A particle in a polyiamond of 33 triangles

·· ▼A ▲B ▼C ▲D ▼E ▲F ·· ··
▼G ▲H ▼I ▲J ▼K ▲L ▼M ▲N ··
▲O ▼P ▲Q ▼R ▲S ▼T ▲U ▼V ▲W
▼X ▲Y ▼Z ▲a ▼b ▲c ▼d ▲e ··
·· ·· ·· ▼f ·· ▼g ·· ·· ··

These equilateral triangles of side 1 are joined along their common edges. Bound the lowest eigenvalue λ₁ of the continuum −∇² with hard walls. Then enclose the next levels.

Bounds are rounded outwards (lower ones down, upper ones up), and the tabulated levels μ are rounded down. Gaps and ratios come from the printed bounds.

The area is 33√3/4, so Faber–Krahn gives λ₁ ≥ 1.271. Along the three lattice directions, chord lengths ℓ are at most (5, 5, 4) in R and S; (5, 4, 4) in I, J, P, Q, T and b; (4, 4, 4) in H, K, L, Z and a. Each chord costs at least π²/ℓ², |∇ψ|² is 2/3 of the three squared derivatives' sum, and no triangle, listed or not, has a smaller Σ1/ℓ² than the first, so λ₁ ≥ (2π²/3)(1/25 + 1/25 + 1/16) ≥ 0.9376.

Crouzeix–Raviart functions are linear on each triangle and match only at edge midpoints. Their lowest level μ obeys μu = 16u − 4s, where s sums u over the other edges of an edge's two triangles. By Collatz–Wielandt, the largest s/u for any positive u on the 40 inner edges bounds μ from below:

edge | u | s | s/u ≤
AB | 21 | 28 + 49 = 77 | 3.667
BC | 28 | 21 + 49 + 33 = 103 | 3.679
BI | 49 | 21 + 28 + 55 + 76 = 180 | 3.674
CD | 33 | 28 + 31 + 62 = 121 | 3.667
DE | 31 | 33 + 62 + 17 = 112 | 3.613
DK | 62 | 33 + 31 + 84 + 79 = 227 | 3.662
EF | 17 | 31 + 31 = 62 | 3.648
FM | 31 | 17 + 62 + 33 = 112 | 3.613
GH | 29 | 55 + 49 = 104 | 3.587
HI | 55 | 49 + 29 + 49 + 76 = 203 | 3.691
HP | 49 | 29 + 55 + 34 + 63 = 181 | 3.694
IJ | 76 | 49 + 55 + 84 + 93 = 281 | 3.698
JK | 84 | 62 + 76 + 93 + 79 = 310 | 3.691
JR | 93 | 76 + 84 + 86 + 96 = 342 | 3.678
KL | 79 | 62 + 84 + 62 + 84 = 292 | 3.697
LM | 62 | 31 + 79 + 84 + 33 = 227 | 3.662
LT | 84 | 79 + 62 + 92 + 75 = 308 | 3.667
MN | 33 | 31 + 62 + 28 = 121 | 3.667
NV | 28 | 33 + 48 + 21 = 102 | 3.643
OP | 34 | 49 + 13 + 63 = 125 | 3.677
OX | 13 | 34 + 13 = 47 | 3.616
PQ | 63 | 49 + 34 + 86 + 64 = 233 | 3.699
QR | 86 | 93 + 63 + 64 + 96 = 316 | 3.675
QZ | 64 | 63 + 86 + 35 + 52 = 236 | 3.688
RS | 96 | 93 + 86 + 92 + 84 = 355 | 3.698
ST | 92 | 84 + 96 + 84 + 75 = 339 | 3.685
Sb | 84 | 96 + 92 + 62 + 60 = 310 | 3.691
TU | 75 | 84 + 92 + 48 + 53 = 277 | 3.694
UV | 48 | 28 + 75 + 53 + 21 = 177 | 3.688
Ud | 53 | 75 + 48 + 46 + 27 = 196 | 3.699
VW | 21 | 28 + 48 = 76 | 3.620
XY | 13 | 13 + 35 = 48 | 3.693
YZ | 35 | 64 + 13 + 52 = 129 | 3.686
Za | 52 | 64 + 35 + 62 + 31 = 192 | 3.693
ab | 62 | 84 + 52 + 31 + 60 = 227 | 3.662
af | 31 | 52 + 62 = 114 | 3.678
bc | 60 | 84 + 62 + 46 + 29 = 221 | 3.684
cd | 46 | 53 + 60 + 29 + 27 = 169 | 3.674
cg | 29 | 60 + 46 = 106 | 3.656
de | 27 | 53 + 46 = 99 | 3.667

So μ ≥ 16 − 4×233/63 = 76/63, from PQ. Liu's bound 1/λ₁ ≤ 1/μ + (0.1893h)² allows for what such functions miss on triangles of side h. With h = 1 it gives λ₁ ≥ 1.156. From above, take a continuous piecewise linear ψ with these values on the lattice with h = 1/2, where dots lie on the wall:

     ·   ·   ·   ·   ·   ·   ·
       ·   3   5   7   7   4   ·
 ·   ·   ·   8  12  13  11   7   ·
   ·   3   9  15  18  17  13   7   ·
     ·   8  15  19  20  17  12   5   ·
   ·   6  12  17  19  18  14   8   2   ·
 ·   3   8  12  15  15  13   8   ·   ·   ·
   ·   3   6   8   9   9   6   3   ·
     ·   ·   ·   3   ·   3   ·   ·   ·
               ·   ·   ·   ·
                 ·       ·

With Σψ² = 6001 and Σψψ′ = 16289 over neighbouring pairs, λ₁ ≤ 32(18003 − 16289)/(18003 + 16289) ≤ 1.600. On finer meshes, the same two methods give:

h | edges | μ | lower | upper | gap/upper | time
1/2 | 179 | 1.40447 | 1.387 | 1.590 | 13% | 30 ms
1/4 | 754 | 1.4528 | 1.448 | 1.522 | 4.9% | 40 ms
1/8 | 3092 | 1.4715 | 1.470 | 1.499 | 1.9% | 90 ms
1/16 | 12520 | 1.479 | 1.478 | 1.490 | 0.81% | 1.4 s (also bounding λ₂ to λ₉)

The finest mesh also proves λ₂ ≥ ρ = 3.52. For a normalized trial state u of energy Λ < ρ and a field σ with div σ = −Λu, let η² = ∫|σ − ∇u|². Lehmann–Goerisch gives 1/λ₁ ≤ 1/Λ + ρη²/(Λ²(ρ − Λ)).

degree | triangles | η² | lower | upper Λ | gap/upper | time
2 | 132 | 0.021 | 1.463 | 1.499 | 2.4% | 30 ms
4 | 132 | 0.00523 | 1.4785 | 1.4876 | 0.61% | 50 ms
2 | 252, graded | 0.0028 | 1.4819 | 1.4868 | 0.33% | 20 ms
4 | 372, graded | 2.45×10⁻⁵ | 1.484244 | 1.484287 | 0.0029% | 70 ms

With λ₆ ≥ 7.66 and five trial states of degree 4, the matrix form of the same bound gives:

level | Liu, h = 1/16 | lower | upper | upper over λ₁'s
2 | 3.527 | 3.53733 | 3.53747 | 2.38
3 | 3.882 | 3.90075 | 3.90107 | 2.63
4 | 6.238 | 6.25468 | 6.25511 | 4.21
5 | 6.776 | 6.8123 | 6.8150 | 4.59